Two coupled potential curves

A particle on the line with two internal states has H = −d²/dx² + [[V₁, C], [C, V₂]] (ħ²/2m = 1), with V₁ = x² + 4x, V₂ = x² − 6x + 2 and C = 5. Enclose its lowest energy E₀.

Bounds are rounded outwards (lower ones down, upper ones up). Gaps and percentages come from the rounded numbers as printed.

Each channel obeys −d²/dx² ≥ W′ − W² with a W of its own. So with Uᵢ = Vᵢ + Wᵢ′ − Wᵢ², H ≥ E if U₁ > E and (U₁ − E)(U₂ − E) ≥ C² everywhere.

The uncoupled oscillators' W₁ = x + 2 and W₂ = x − 3 give the constants −3 and −6, so E₀ ≥ −9/2 − √((3/2)² + 25) = −9/2 − √109/2 > −9.721.

Take W₁ = W₂ = x/3 − 1, and E = −31/4. Then
  U₁ − E = 8x²/9 + 14x/3 + 85/12 = (8/9)(x + 21/8)² + 23/24
  U₂ − E = 8x²/9 − 16x/3 + 109/12
  (U₁ − E)(U₂ − E) − C² = 64x⁴/81 − 16x³/27 − 284x²/27 + 83x/18 + 5665/144 = (64/81)(x² − 3x/8 − 27/4)² + (1/27)(x + 33/4)² + 59/72
so E₀ ≥ −31/4 = −7.75.

Take W₁ = 0 and W₂ = 5x/6 − 7/3, and E = −57/8. Then
  U₁ − E = x² + 4x + 57/8 = (x + 2)² + 25/8
  U₂ − E = 11x²/36 − 19x/9 + 325/72
  (U₁ − E)(U₂ − E) − C² = 11x⁴/36 − 8x³/9 − 505x²/288 + 217x/72 + 1375/192 = (11/36)(x² − 16x/11 − 4)² + (47/1056)(x − 286/47)² + 16907/27072
so E₀ ≥ −57/8 = −7.125.

Upper bound. Put exp(−a(x − bᵢ)²/2) in channel i, with overlap exp(−a(b₁ − b₂)²/4). For a = 1, b₁ = 12/5 and b₂ = 14/5, the channels' energies are 1/2 + 1/2 + 384/25 = 409/25 and 1/2 + 1/2 − 174/25 = −149/25, and their coupling is 5e^(−1/25). So E₀ ≤ 26/5 − √((279/25)² + 25e^(−2/25)) < −6.950.

So −7.125 ≤ E₀ ≤ −6.950, a gap of 19% of the height above the lower adiabatic curve's minimum (0.934). Numerically (uncertified) E₀ ≈ −6.9560. On the same scale the lower bounds −9.721, −7.750 and −7.125 miss it by 296%, 85% and 18%, and the upper by 0.64%.